CO¹³⁺ at a bond length of 0.25: a lower bound from the local energy, built term by term

An electron moves around two fixed nuclei on the z axis: A, of charge 8, at z = −0.125, and B, of charge 6, at z = 0.125. Its distances are a from A and b from B. E is the ground-state energy. In atomic units, without the constant Coulomb energy between A and B,
  H = −∇²/2 + V, with V = −8/a − 6/b.
A large variational calculation gives E ≈ −58.4606 (computed), and the continuum starts at 0. The task is to prove a lower bound without a basis set.

Use the prolate spheroidal coordinates λ = 4(a + b) and μ = 4(a − b), and let p = λ² − μ², so that λ ≥ 1, −1 ≤ μ ≤ 1 and V = 16μ/p − 112λ/p. The lowest state is unique and has no nodes, so it is a function of λ and μ. With Δ = ∇²,
  |∇λ|² = 64(λ² − 1)/p, |∇μ|² = 64(1 − μ²)/p, ∇λ·∇μ = 0, Δλ = 128λ/p, Δμ = −128μ/p.

The local energy of φ = exp(−S) is
  W = Hφ/φ = V + ΔS/2 − |∇S|²/2.
For any state ψ of this form, integration by parts gives ⟨ψ|H − W|ψ⟩ = ∫|∇ψ − ψ∇φ/φ|²/2 ≥ 0, so E ≥ inf W (Barta's inequality). Here S must be finite inside the region. It may have cusps, but no kink across a surface, which would add a delta function to W. W is concave in the coefficients of S, so optimizing them is a convex problem with one constraint for each configuration, and only a few constraints are active. Adding a multiple of f to S changes W at the rate Δf/2 − ∇S·∇f. It can raise the best bound by at most its coefficient times the sum of these rates, weighted by the active constraints' Lagrange multipliers. Limits are for ε → 0⁺. Where W diverges, the constraint is that its leading coefficient is not negative, and the rates are those of that coefficient. The rates use the printed coefficients. Multipliers and optimized values are only computed. The multipliers add up to 1, apart from those where W diverges, and negligible ones are left out. “Proved” means that W ≥ the bound, with its denominators cleared, was verified rigorously for all configurations by Bernstein subdivision. Proved bounds are rounded down, and the gaps and their percentages come from the bounds and E as printed.

Start with S = αλ + βμ, for which
  W = −32α²(λ² − 1)/p − 32β²(1 − μ²)/p + 16(4α − 7)λ/p + 16(1 − 4β)μ/p.
With β = 0.25 and α = 1.75, E ≥ −98 is proved, which leaves a gap of 40 to the computed E.
At the optimum, the active constraints are:
  (1) λ = 3, μ = 1 (on the axis, 0.25 from B): W = −32α² + 24α − 8β − 40, multiplier 1
  (2) λ = 1, μ = ε − 1 (at A): εW → 32α + 32β − 64, multiplier 1.5
  (3) λ = 1 + ε, μ = 1 (at B): εW → 32α − 32β − 48, multiplier 1.2
Constraint (1) lies on μ = 1, where
  W = −32α² + 16(1 − 4β)/(λ² − 1) + 16(4α − 7)λ/(λ² − 1).

Each new term comes from a scan of simple ones, with constants sized from the variational wave function. Every candidate in turn is added, with all the coefficients roughly optimized, and one is picked by how much of the gap it closes, with a penalty for a long Δf. The other candidates shown are sampled afterwards, favouring those that gain, but leaving out any that beat it or nearly tie. Pairs of the candidates shown are tried too, though some may be skipped. A pair is kept only if it looks clearly better than those tried that include the term picked and have no tiny coefficient. The search also tries dropping a term that it added earlier, or changing any constant in it. These tries are reported only when they are adopted.

Round 1. About 45 candidates are tried for a term γf, including these:
  f = ln(1 + μ²), Δf = (128(1 − 3μ²)/(1 + μ²) + 256(μ⁴ − μ²)/(1 + μ²)²)/p.
  f = ln(4 − μ), Δf = (128μ/(4 − μ) − 64(1 − μ²)/(4 − μ)²)/p.
  f = λμ, Δf = 0.
  f = μ²/(1 + μ²), Δf = (128(1 − 3μ²)/(1 + μ²) + 128(7μ⁴ − 5μ²)/(1 + μ²)² + 512(μ⁴ − μ⁶)/(1 + μ²)³)/p.
With all the coefficients optimized again:
  f | rates at (1), (2), (3) | weighted sum | best γ | bound
  ln(1 + μ²) | −8, −32, −32 | −94 | −0.48 | −64
  ln(4 − μ) | 2.7, −6.4, 11 | 6.3 | 10 | −60
  λμ | −110, 0, 0 | −110 | no gain (meaning under about 1% of what is left to gain)
  μ²/(1 + μ²) | −4, −16, −16 | −47 | −0.72 | −71
Keep ln(4 − μ), so that S = αλ + βμ + γ ln(4 − μ).
With γ = 10, β = 2.81 and α = 1.24, E ≥ −60.35 is proved, which leaves a gap of 1.9.
At the optimum, the active constraints are:
  (1) λ = 1.48, μ = 0.54 (0.12 from B): multiplier 0.56
  (2) λ = 1.48, μ = −0.78 (0.088 from A): multiplier 0.44

Round 2. About 40 candidates are tried for a term δf, including these:
  f = μ²/(1 + μ²).
  f = ln(5 + λ + μ), Δf = (128(λ − μ)/(5 + λ + μ) + 64(μ² − λ²)/(5 + λ + μ)²)/p.
  f = μ²/(5 + λ), Δf = (128(1 − 3μ²)/(5 + λ) − 128λμ²/(5 + λ)² + 128μ²(λ² − 1)/(5 + λ)³)/p.
  f = λ/(2 + λ), Δf = 256(1 + 2λ)/((2 + λ)³(λ² − μ²)).
With all the coefficients optimized again:
  f | rates at (1), (2) | weighted sum | best δ | bound
  μ²/(1 + μ²) | −9.2, −15 | −12 | −0.040 | −59.93
  ln(5 + λ + μ) | −3.0, 2.6 | −0.54 | −0.63 | −60.15
  μ²/(5 + λ) | 1.0, −2.3 | −0.45 | −0.34 | −60.26
  λ/(2 + λ) | −1.9, −2.3 | −2.1 | −0.52 | −59.26
Keep λ/(2 + λ), so that S = αλ + βμ + γ ln(4 − μ) + δλ/(2 + λ).
With δ = −0.52, γ = 10, β = 2.805 and α = 1.327, E ≥ −59.3 is proved, which leaves a gap of 0.84.
At the optimum, the active constraints are:
  (1) λ = 1.83, μ = −0.78 (0.13 from A): multiplier 0.65
  (2) λ = 1.03, μ = 0.53 (0.063 from B): multiplier 0.21
  (3) λ = 1.8, μ = 0.5 (0.16 from B): multiplier 0.11
  (4) λ = 1.07, μ = −0.78 (0.036 from A): multiplier 0.03

Round 3. About 40 candidates are tried for a term ηf, including these:
  f = 1/(1.5 − μ), Δf = (128(1 − μ²)/(1.5 − μ)³ − 128μ/(1.5 − μ)²)/p.
  f = ln(1 + μ²).
  f = μ², Δf = 128(1 − 3μ²)/p.
  f = 1/(1.3 + μ), Δf = (128μ/(1.3 + μ)² + 128(1 − μ²)/(1.3 + μ)³)/p.
With all the coefficients optimized again:
  f | rates at (1), (2), (3), (4) | weighted sum | best η | bound
  1/(1.5 − μ) | 3.0, 23, 6.2, 15 | 7.9 | 0.057 | −58.88
  ln(1 + μ²) | −10, −6.4, −0.19, −51 | −9.4 | −0.060 | −58.75
  μ² | −9.1, 18, 6.2, −46 | −2.8 | −0.066 | −59.16
  1/(1.3 + μ) | 22, 21, 5.8, 110 | 23 | 0.0014 | −59.24
Keep ln(1 + μ²), so that S = αλ + βμ + γ ln(4 − μ) + δλ/(2 + λ) + η ln(1 + μ²).
With η = −0.06, δ = −0.53, γ = 8.24, β = 2.386 and α = 1.3204, E ≥ −58.76 is proved, which leaves a gap of 0.30.
At the optimum, the active constraints are:
  (1) λ = 1.9, μ = −0.969 (0.12 from A): multiplier 0.427
  (2) λ = 1.83, μ = −0.02 (0.23 from A): multiplier 0.26
  (3) λ = 1.07, μ = 0.55 (0.065 from B): multiplier 0.17
  (4) λ = 1.07, μ = 0 (in the midplane): multiplier 0.14
  (5) λ = 1.05, μ = −0.97 (0.010 from A): multiplier 0.003

Round 4. About 35 candidates are tried for a term ζf, including these:
  f = 1/(2 − μ), Δf = (128(1 − μ²)/(2 − μ)³ − 128μ/(2 − μ)²)/p.
  f = ln(λ² + μ²), Δf = 128(2 + λ² + μ²)/(λ² + μ²)².
  f = μ².
  f = 1/(3 + μ), Δf = (128μ/(3 + μ)² + 128(1 − μ²)/(3 + μ)³)/p.
  f = ln(10 + λ² − μ²), Δf = (256(λ² − μ² − λ⁴ + μ⁴)/(10 + λ² − μ²)² − 128(2 − 3λ² − 3μ²)/(10 + λ² − μ²))/p.
  f = ln(2 + λ − μ), Δf = (128(λ + μ)/(2 + λ − μ) + 64(μ² − λ²)/(2 + λ − μ)²)/p.
  f = ln(1.5 − μ), Δf = (128μ/(1.5 − μ) − 64(1 − μ²)/(1.5 − μ)²)/p.
With all the coefficients optimized again:
  f | rates at (1), (2), (3), (4), (5) | weighted sum | best ζ | bound
  1/(2 − μ) | 2.6, 0.83, −1.2, 2.4, 42 | 1.6 | 0.20 | −58.547
  ln(λ² + μ²) | −45, −31, 88, 140, 29 | 7.4 | no gain
  μ² | −41, 19, 10, 56, −690 | −5.1 | −0.048 | −58.614
  1/(3 + μ) | −5.2, 1.4, 4.3, 4.1, −86 | −0.81 | −0.30 | −58.636
  ln(10 + λ² − μ²) | −4.44, −5.55, 13.0, 5.17, 146 | 0.033 | no gain
  ln(2 + λ − μ) | −12.6, −6.05, 37.4, 18.8, −1.69 | 2.0 | no gain
  ln(1.5 − μ) | −9.1, −0.13, 12, −0.27, −150 | −2.4 | −0.12 | −58.537
Keep ln(1.5 − μ), so that S = αλ + βμ + γ ln(4 − μ) + δλ/(2 + λ) + η ln(1 + μ²) + ζ ln(1.5 − μ).
With ζ = −0.12, η = −0.052, δ = −0.535, γ = 8.964, β = 2.4988 and α = 1.3178, E ≥ −58.541 is proved, which leaves a gap of 0.080.
At the optimum, the active constraints are:
  (1) λ = 1.87, μ = −0.13 (0.22 from A): multiplier 0.53
  (2) λ = 1.87, μ = 0.7 (0.15 from B): multiplier 0.25
  (3) λ = 1.06, μ = −0.79 (0.034 from A): multiplier 0.13
  (4) λ = 1.07, μ = −0.13 (0.12 from A): multiplier 0.04
  (5) λ = 1.85, μ = 1 (on the axis, 0.11 from B): multiplier 0.03
  (6) λ = 1.05, μ = 0.7 (0.044 from B): multiplier 0.02

Round 5. About 30 candidates are tried for a term κf, including these:
  f = μ/(0.5 + λ), Δf = (−128μ/(0.5 + λ) − 128λμ/(0.5 + λ)² + 128μ(λ² − 1)/(0.5 + λ)³)/p.
  f = μ⁶, Δf = 384(5μ⁴ − 7μ⁶)/p.
  f = μ²/(0.5 + λ), Δf = (128(1 − 3μ²)/(0.5 + λ) − 128λμ²/(0.5 + λ)² + 128μ²(λ² − 1)/(0.5 + λ)³)/p.
  f = λμ.
  f = μ⁴, Δf = 256(3μ² − 5μ⁴)/p.
  f = μ²/(0.3 + μ²), Δf = (128(1 − 3μ²)/(0.3 + μ²) + 128(7μ⁴ − 5μ²)/(0.3 + μ²)² + 512(μ⁴ − μ⁶)/(0.3 + μ²)³)/p.
With all the coefficients optimized again:
  f | rates at (1), (2), (3), (4), (5), (6) | weighted sum | best κ | bound
  μ/(0.5 + λ) | −3.1, 0.34, 77, −7.7, −0.73, −69 | 6.7 | no gain
  μ⁶ | 0.079, 25, 160, 0.24, −160, 120 | 25 | 0.0012 | −58.513
  μ²/(0.5 + λ) | 8.3, 0.79, −63, 38, −12, −44 | −3.3 | no gain
  λμ | −6.6, −44, −22, −23, −80, −2.5 | −21 | no gain
  μ⁴ | 1.9, 13, 50, 5.8, −110, 65 | 9.0 | 0.0044 | −58.511
  μ²/(0.3 + μ²) | 46, −17, −65, 140, −9.4, −83 | 15 | 0.0011 | −58.529
Keep μ⁴, so that S = αλ + βμ + γ ln(4 − μ) + δλ/(2 + λ) + η ln(1 + μ²) + ζ ln(1.5 − μ) + κμ⁴.
With κ = 0.0044, ζ = −0.143, η = −0.0306, δ = −0.536, γ = 9.797, β = 2.6909 and α = 1.3175, E ≥ −58.513 is proved, which leaves a gap of 0.052.

In all, S = 1.3175λ + 2.6909μ + 9.797 ln(4 − μ) − 0.536λ/(2 + λ) − 0.0306 ln(1 + μ²) − 0.143 ln(1.5 − μ) + 0.0044μ⁴
gives E ≥ −58.513. The gap is 0.13% of the first one, and 0.090% of the binding energy. Optimized, all the terms give −58.511, and leaving out one that was added earlier would give:
  without ln(4 − μ): −59.14
  without λ/(2 + λ): −59.59
  without ln(1 + μ²): −58.593
  without ln(1.5 − μ): −58.69